Contact forces on a line: energy bounds for ABCD with masses 4 : 2 : 2 : 1

Particles on a continuous line, at zero total momentum, have H = Σpᵢ²/2mᵢ − Σgᵢⱼ δ(xᵢ − xⱼ), with ħ = 1, masses m_A = 4, m_B = 2, m_C = 2 and m_D = 1, and couplings g_AB = 4, g_AC = 4, g_AD = 2, g_BC = 1, g_BD = 1 and g_CD = −1. Bound the bottom E of the spectrum of ABCD, and test its stability.

Bounds given as decimals are rounded outwards (lower ones down, upper ones up), and decimal values of ε down. Percentages come from the printed numbers.

Pairs. If the kinetic energy is shared out as Σaᵢⱼpᵢⱼ², with pᵢⱼ conjugate to xᵢ − xⱼ, each attractive pair contributes at least −g²/4a. With μ the reduced mass, the naive a = 1/(6μ) drops the pairs' overall motion, and Hall and Post's a = (mᵢ + mⱼ)/(2μΣm) does not. Their optimized version also mixes spectators' momenta into each pᵢⱼ (particles are numbered alphabetically). Percentages are gaps to the best upper bound, relative to its size.
The attractive pairs AB, AC, AD, BC and BD get a = (1/8, 1/8, 5/24, 1/6, 1/4) and E ≥ −32 − 32 − 24/5 − 3/2 − 1 = −713/10 (166%), or a = (1/4, 1/4, 25/72, 2/9, 1/4) and E ≥ −16 − 16 − 72/25 − 9/8 − 1 ≥ −37.01 (38%). With p₁₂ = (p₁ − p₂)/2 + (61/224)p₃ + (3/16)p₄, p₁₃ = (p₁ − p₃)/2 + (31/113)p₂ + (55/226)p₄, p₁₄ = (p₁ − p₄)/2 + (121/270)p₂ + (617/1350)p₃, p₂₃ = (p₂ − p₃)/2 + (1/348)p₁ + (13/348)p₄ and p₂₄ = (p₂ − p₄)/2 + (563/1434)p₁ + (278/717)p₃, the shares can be a = (0.3293, 0.3313, 0.4054, 0.1022, 0.2075), rounded down, and E ≥ −30.34 (13%).

Orderings. Cut space into the orderings of the particles, and split each contact's g into shares y and y′ for the two orderings that meet there. In one ordering, give the particles numbers u that step up by y from left to right. Completing the squares |∂ᵢΨ + 2mᵢuᵢΨ|², with Σmu shifted to 0, absorbs those shares and leaves the energy ε = −2[Σmu² − (Σmu)²/Σm], so E ≥ min ε. One choice is y = g/2. Another is Barta's, 2mᵢuᵢ = −∂ᵢ ln ψ for ψ = exp(−Σκᵢⱼ|xᵢ − xⱼ|) with κ = μg, and then ε is ψ's local energy. Mirror images are counted together.
Here κ = 16/3 (AB), 16/3 (AC), 8/5 (AD), 1 (BC), 2/3 (BD) and −2/3 (CD).
ordering | ε for y = g/2 | 2mu from ψ | its ε
ABCD | −199/9 | −184/15, 11/3, 7, 8/5 | −357/10
ABDC | −20 | −184/15, 11/3, 44/15, 17/3 | −69/2
ACBD | −27 | −184/15, 5, 17/3, 8/5 | −1031/30
ACDB | −148/9 | −184/15, 5, 4/15, 7 | −3361/90
ADBC | −115/9 | −184/15, 8/5, 5, 17/3 | −1031/30
ADCB | −31/9 | −184/15, 8/5, 11/3, 7 | −357/10
BACD | −36 | −7, −8/5, 7, 8/5 | −261/10
BADC | −163/9 | −7, −8/5, 44/15, 17/3 | −249/10
BCAD | −259/9 | −7, −11/3, 136/15, 8/5 | −163/6
BDAC | −27 | −7, −4/15, 8/5, 17/3 | −619/30
CABD | −388/9 | −17/3, −8/5, 17/3, 8/5 | −1589/90
CBAD | −259/9 | −17/3, −5, 136/15, 8/5 | −155/6
Halving is limited by CABD, where u = (0, 2, 4, 9/2) and E ≥ −2[273/4 − (41/2)²/9] = −388/9 (61%). Barta's choice is limited by ACDB, and gives E ≥ −3361/90 (39%).

Best shares. Maximizing min ε, with y + y′ ≥ g at each contact, is a convex problem, whose solution is rounded here. The last column compares its multipliers with the orderings' probabilities in the best one-term trial state, each rounded so that they add up to 1.
ordering | y | ε | probability
ABCD | 2.236, 0.563, −0.775 | −27.03 | 0.112 / 0.096
ABDC | 2.167, 0.606, −0.225 | −27.05 | 0.032 / 0.027
ACBD | 2.274, 0.437, −0.461 | −27.03 | 0.111 / 0.103
ACDB | 2.324, −0.959, 1.461 | −27.04 | 0.032 / 0.026
ADBC | 2.018, 0.394, 0.264 | −27.02 | 0.025 / 0.021
ADCB | 2.146, −0.041, 0.736 | −27.02 | 0.022 / 0.018
BACD | 1.764, 1.818, −0.928 | −27.04 | 0.160 / 0.162
BADC | 1.833, 1.561, −0.072 | −27.02 | 0.045 / 0.045
BCAD | 0.564, 2.182, −0.146 | −27.02 | 0.124 / 0.123
BDAC | 1.538, 0.439, 1.676 | −27.02 | 0.047 / 0.049
CABD | 1.726, 1.766, −0.538 | −27.03 | 0.162 / 0.193
CBAD | 0.436, 2.234, −0.018 | −27.03 | 0.128 / 0.137
So E ≥ −27.05, and with six decimals in y, E ≥ −27.03 (0.71%, 0.09 s).

Upper bounds. The state exp(−Σ c × gap between neighbours) is continuous if each rate c depends only on the two groups that the gap separates, and an ordering then has weight Π1/c, as does its mirror image.
Barta's ψ has c = 184/15 (A|BCD), 7 (B|ACD), 17/3 (C|ABD), 8/5 (D|ABC), 43/5 (AB|CD), 109/15 (AC|BD) and 32/3 (AD|BC), and the weighted mean of its ε gives E ≤ −26.44. Rates (12, 7.1, 6.4, 1.8, 8.4, 7.8, 11) give −26.69, and a sum of six such terms gives −26.84 (6.2 s).

Result. The same method bounds the fragments, whose energies are the break-up thresholds. For the whole cluster, −27.03 ≤ E ≤ −26.84. The thresholds obey E(ABC) ≥ −25.09, E(ABD) ≥ −13.93, E(ACD) ≥ −11.36 and E(BD) + E(AC) ≥ −11.00, and the rest are no lower than the last, so ABCD is stable by at least 1.7.